An exciton in one subband of a thick well in a magnetic field

The attraction v is the mean of 1/√(r² + z²) over a Gaussian separation z with standard deviation w = 0.1. In excitonic units the relative motion in the continuum plane has H = −½∇² + V, with V = −v + 0.0078125r² for equal masses and zero pseudomomentum in a field B = 0.25. Enclose E, the lowest level with angular momentum m = 3.

Bounds are rounded outwards (lower ones down, upper ones up), and coefficients so as to lower each tangent and raise the parabola. Gaps and percentages come from the printed numbers.

On radial functions, with measure r dr, H = −½(d²/dr² + (1/r)d/dr) + 4.5/r² + V. Near 0, v ≈ 7.979 ln(0.2119/r), and far out v ≈ 1/r − 0.005/r³. Since V ≥ −1/r, the Coulomb level with no nodes, n = 7/2, gives E ≥ −1²/(2·3.5²) = −2/49. V is convex in 1/r, so it lies above its tangent at r = 4.7, 0.5176 − 2.622/r. Hence E ≥ 0.5176 − 2.622²/(2·3.5²) ≥ 0.2369. V is concave in r², so it lies below the parabola −0.2883 + 0.01137r² that touches at r = 5.2. Its frequency is ω = √0.02274, so E ≤ −0.2883 + 4ω ≤ 0.3149.

The positive function ψ = r³ (r + 69)^(517.5) exp(−7.77r) has
  Hψ/ψ = V − 30.18645 + 0.945/r + 4047.225/(r + 69) − 133644.375/(r + 69)².
Interval arithmetic shows that this exceeds 0.283 everywhere, so by Barta's theorem E does too.
Some values, each from the unrounded v:
r | r·v | V | tangent | parabola | Hψ/ψ
0.1 | 0.790 | −7.90 | −25.7 | −0.288 | 1.95
0.5 | 0.982 | −1.96 | −4.73 | −0.285 | 0.308
1 | 0.995 | −0.987 | −2.10 | −0.277 | 0.314
2 | 0.999 | −0.468 | −0.793 | −0.243 | 0.310
4 | 1.00 | −0.125 | −0.138 | −0.106 | 0.288
5 | 1.00 | −0.00465 | −0.00680 | −0.00405 | 0.285
7 | 1.00 | 0.240 | 0.143 | 0.269 | 0.304
10 | 1.00 | 0.681 | 0.255 | 0.849 | 0.406
20 | 1.00 | 3.08 | 0.387 | 4.26 | 1.54

Temple's E ≥ ⟨H⟩ − variance/(ρ − ⟨H⟩) needs a floor ρ under all but one level of m = 3. The tangent at r = 5.5, with n = 9/2, gives 0.7089 − 3.6²/(2·4.5²) ≥ 0.3889. Counting nodes in a staircase below V gives ρ = 0.547. The trial φ = r³ (1 + 0.96r)exp(−0.96r) has Hφ = r³ (3.6864 − 0.442368r)exp(−0.96r) + Vφ, so ⟨H⟩ ≈ 0.3072 − 0.2234 + 0.2176 = 0.3014, the first term being kinetic, with variance 0.00535. Subtracting 0.00535/0.246 gives E ≥ 0.279.

Lehmann's and Ritz's bounds from r³ (1 + αr)exp(−αr), with a geometric sequence of α chosen afresh in each row. The moments (uncertified) are Ritz's, and the variance is that of the mixture with the highest Temple bound. Gaps are relative to the last ⟨v⟩.
functions | first α | ratio | ⟨r⟩ | ⟨v⟩ | variance | lower | upper | gap/⟨v⟩ | seconds, given the α
1 | 0.96 | – | 5.02 | 0.223 | 0.0054 | 0.279 | 0.302 | 0.10 | 0.006
2 | 0.75 | 1.2 | 4.83 | 0.230 | 0.0031 | 0.284 | 0.297 | 0.059 | 0.008
3 | 1.2 | 1.2 | 4.92 | 0.222 | 7.7e-4 | 0.2901 | 0.2929 | 0.013 | 0.009
5 | 1 | 1.2 | 4.90 | 0.222 | 1.9e-4 | 0.29157 | 0.29200 | 0.0019 | 0.01
8 | 0.5 | 1.2 | 4.90 | 0.222 | 1.9e-5 | 0.291865 | 0.291929 | 2.9e-4 | 0.02
12 | 0.7 | 1.2 | 4.90 | 0.222 | 1.1e-6 | 0.2919176 | 0.2919212 | 1.6e-5 | 0.01
17 | 0.4 | 1.2 | 4.90 | 0.222 | 8.1e-8 | 0.29192038 | 0.29192069 | 1.4e-6 | 0.02

So 0.29192038 ≤ E ≤ 0.29192069. Half of the variance comes from r < 7.8 with one function, and from r < 10 with 17. Relative to ⟨v⟩, the earlier lower bounds fall short of the best upper one by 150% (Coulomb), 25% (tangent) and 4.0% (Barta).

Varying B:
B | tangent | parabola | lower | upper
0.0875 | 0.0285 | 0.0614 | 0.04583 | 0.04585
0.175 | 0.1362 | 0.1935 | 0.17360 | 0.17361
0.25 | 0.2369 | 0.3149 | 0.29192 | 0.29193
0.35 | 0.3772 | 0.4828 | 0.45628 | 0.45630
0.7 | 0.896 | 1.0963 | 1.06079 | 1.06082